Ground-state positivity for the XYZ model on a triangle

Each site has a spin ½ with Pauli matrices X, Y, Z, and a string is a product of these. Without a trial state, bound ⟨O⟩ from below in every ground state, for
  (a) H = 2X₁X₂ + 2X₁X₃ + 2X₂X₃ − 2Y₁Y₂ − 2Y₁Y₃ − 2Y₂Y₃ + Z₁Z₂ + Z₁Z₃ + Z₂Z₃
    O = Y₁Y₂
  (b) H = −3X₁X₂ − 3X₁X₃ − 3X₂X₃ − 2Y₁Y₂ − 2Y₁Y₃ − 2Y₂Y₃ + 3Z₁Z₂ + 3Z₁Z₃ + 3Z₂Z₃
    O = −Z₂Z₃

Lower bounds are rounded down. Percentages come from the rounded numbers as printed.

(a) No operator A can lower a ground state's energy E₀, so ⟨A†[H, A]⟩ = ⟨A†(H − E₀)A⟩ ≥ 0. Write Re for the Hermitian part. A commutator with H has mean 0 in any eigenstate. Take
  A₁ = 3Y₁Z₂X₃ − 10iX₁X₃ − 3iZ₂Z₃ − 9Z₁Y₂X₃ + Z₁X₂Y₃
    [H, A₁] = 40Z₁Y₂X₃ + 4iX₂X₃ + 28X₁Y₂Z₃ + 8Y₁Z₂X₃ + 2iY₁Y₃ − 20iZ₁Z₂ + 8X₁Z₂Y₃ + 24iY₁Y₂ − 12Y₁X₂Z₃ − 4iX₁X₂ − 16iY₂Y₃ − 32iZ₁Z₃ + 30iX₁X₃ + 12iZ₂Z₃
    Re(A₁†[H, A₁]) = −672 + 94X₁X₂ + 702Y₁Y₂ − 46Z₂Z₃ − 144X₁X₃ − 36Z₁Z₃ − 84X₂X₃ + 524Y₂Y₃ + 86Z₁Z₂ − 556Y₁Y₃
  A₂ = X₁X₂ + 2iY₁X₂Z₃ + 2Z₂Z₃ − iZ₁X₂Y₃ + Y₂Y₃
    [H, A₂] = −2iX₁Y₂Z₃ + 6X₂X₃ + 2iZ₁X₂Y₃ − 6iY₁X₂Z₃ + 2Y₂Y₃ − 8Z₂Z₃ + 4Z₁Z₂ − 8iY₁Z₂X₃ − 4Y₁Y₂ − 2iZ₁Y₂X₃ − 4Z₁Z₃ + 4Y₁Y₃
    Re(A₂†[H, A₂]) = −28 − 8X₁X₂ − 10Z₂Z₃ − 24Y₂Y₃ + 18X₁X₃ + 26Y₁Y₃ + 18Z₁Z₃ + 28Y₁Y₂ − 8Z₁Z₂
  i[H, Z₁Y₂X₃]/2 = 2Y₁Y₂ − 2Z₁Z₂ + 2X₁X₃ − 2Z₁Z₃ + X₂X₃ − Y₂Y₃, whose mean is 0
  i[H, Y₁Z₂X₃]/2 = −2Z₁Z₂ + 2Y₁Y₂ + 2X₂X₃ − 2Z₂Z₃ + X₁X₃ − Y₁Y₃, whose mean is 0
  i[H, X₁Y₂Z₃]/2 = −2Z₂Z₃ + 2Y₂Y₃ − 2Z₁Z₃ + 2X₁X₃ − Y₁Y₂ + X₁X₂, whose mean is 0
  i[H, Y₁X₂Z₃]/2 = −2Z₁Z₃ + 2Y₁Y₃ − 2Z₂Z₃ + 2X₂X₃ + X₁X₂ − Y₁Y₂, whose mean is 0
Let W = Re(A₁†[H, A₁]) + 12Re(A₂†[H, A₂]) + 84(i[H, Z₁Y₂X₃]/2) − 89(i[H, Y₁Z₂X₃]/2) − 76(i[H, X₁Y₂Z₃]/2) + 82(i[H, Y₁X₂Z₃]/2), and compare it with O term by term:
operator | coefficient in W | in 1022·O
Y₁Y₂ | 702 + 12·28 + 84·2 − 89·2 − 76·(−1) + 82·(−1) = 1022 | 1022
X₁X₂ | 94 + 12·(−8) − 76 + 82 = 4 | 0
Z₂Z₃ | −46 + 12·(−10) − 89·(−2) − 76·(−2) + 82·(−2) = 0 | 0
X₁X₃ | −144 + 12·18 + 84·2 − 89 − 76·2 = −1 | 0
Z₁Z₃ | −36 + 12·18 + 84·(−2) − 76·(−2) + 82·(−2) = 0 | 0
X₂X₃ | −84 + 84 − 89·2 + 82·2 = −14 | 0
Y₂Y₃ | 524 + 12·(−24) + 84·(−1) − 76·2 = 0 | 0
Z₁Z₂ | 86 + 12·(−8) + 84·(−2) − 89·(−2) = 0 | 0
Y₁Y₃ | −556 + 12·26 − 89·(−1) + 82·2 = 9 | 0
1 | −672 + 12·(−28) = −1008 | 0
So 1022·O = W + 1008 − 4X₁X₂ + X₁X₃ − 9Y₁Y₃ + 14X₂X₃. As ⟨W⟩ ≥ 0 and no string's mean exceeds 1 in size, ⟨O⟩ ≥ (1008 − 4 − 1 − 9 − 14)/1022 = 70/73 ≥ 0.9589.

Numerically (uncertified) the least mean is 0.980, of which the bound proves 98%.

(b) Take
  A₁ = 8X₂ + 2iY₂Z₃ − X₁ − 8X₃ − 10Y₁X₂Y₃ + 2iZ₂Y₃ − 5Z₁X₂Z₃
    [H, A₁] = 24X₁Z₂Z₃ + 20X₂ − 22iZ₁Y₃ − 24X₁Y₂Y₃ − 8iY₁Z₃ + 20X₃ + 8Y₁X₂Y₃ − 56iZ₂Y₃ − 14iY₂Z₃ − 14iY₁Z₂ + 14iZ₁Y₂ + 8Y₁Y₂X₃ + 12Z₁Z₂X₃ + 12Z₁X₂Z₃
    Re(A₁†[H, A₁]) = −280 + 236X₁X₃ − 110X₂X₃ − 104X₁X₂ − 184Z₁Z₃ − 62Y₁Y₃ − 152Y₂Y₃ − 450Z₂Z₃ + 250Y₁Y₂ − 120Z₁Z₂
  i[H, X₁Y₂Z₃]/2 = 3Z₂Z₃ − 3Y₂Y₃ − 2Z₁Z₃ + 2X₁X₃ − 3Y₁Y₂ + 3X₁X₂, whose mean is 0
  i[H, X₁Z₂Y₃]/2 = −3Y₂Y₃ + 3Z₂Z₃ − 2Z₁Z₂ + 2X₁X₂ − 3Y₁Y₃ + 3X₁X₃, whose mean is 0
  i[H, Y₁X₂Z₃]/2 = 3Z₁Z₃ − 3Y₁Y₃ − 2Z₂Z₃ + 2X₂X₃ + 3X₁X₂ − 3Y₁Y₂, whose mean is 0
  i[H, Y₁Z₂X₃]/2 = 3Z₁Z₂ − 3Y₁Y₂ + 2X₂X₃ − 2Z₂Z₃ + 3X₁X₃ − 3Y₁Y₃, whose mean is 0
Let W = Re(A₁†[H, A₁]) + 26(i[H, X₁Y₂Z₃]/2) − 78(i[H, X₁Z₂Y₃]/2) + 69(i[H, Y₁X₂Z₃]/2) − 12(i[H, Y₁Z₂X₃]/2):
operator | in W | in 720·O
Z₂Z₃ | −450 + 26·3 − 78·3 + 69·(−2) − 12·(−2) = −720 | −720
X₁X₃ | 236 + 26·2 − 78·3 − 12·3 = 18 | 0
X₂X₃ | −110 + 69·2 − 12·2 = 4 | 0
X₁X₂ | −104 + 26·3 − 78·2 + 69·3 = 25 | 0
Z₁Z₃ | −184 + 26·(−2) + 69·3 = −29 | 0
Y₁Y₃ | −62 − 78·(−3) + 69·(−3) − 12·(−3) = 1 | 0
Y₂Y₃ | −152 + 26·(−3) − 78·(−3) = 4 | 0
Y₁Y₂ | 250 + 26·(−3) + 69·(−3) − 12·(−3) = 1 | 0
Z₁Z₂ | −120 − 78·(−2) − 12·3 = 0 | 0
1 | −280 | 0
So 720·O = W + 280 − 18X₁X₃ − 4X₂X₃ − 25X₁X₂ + 29Z₁Z₃ − Y₁Y₃ − 4Y₂Y₃ − Y₁Y₂. Thus ⟨O⟩ ≥ (280 − 18 − 4 − 25 − 29 − 1 − 4 − 1)/720 = 0.275.

Numerically the least mean is 0.325, of which the bound proves 85%.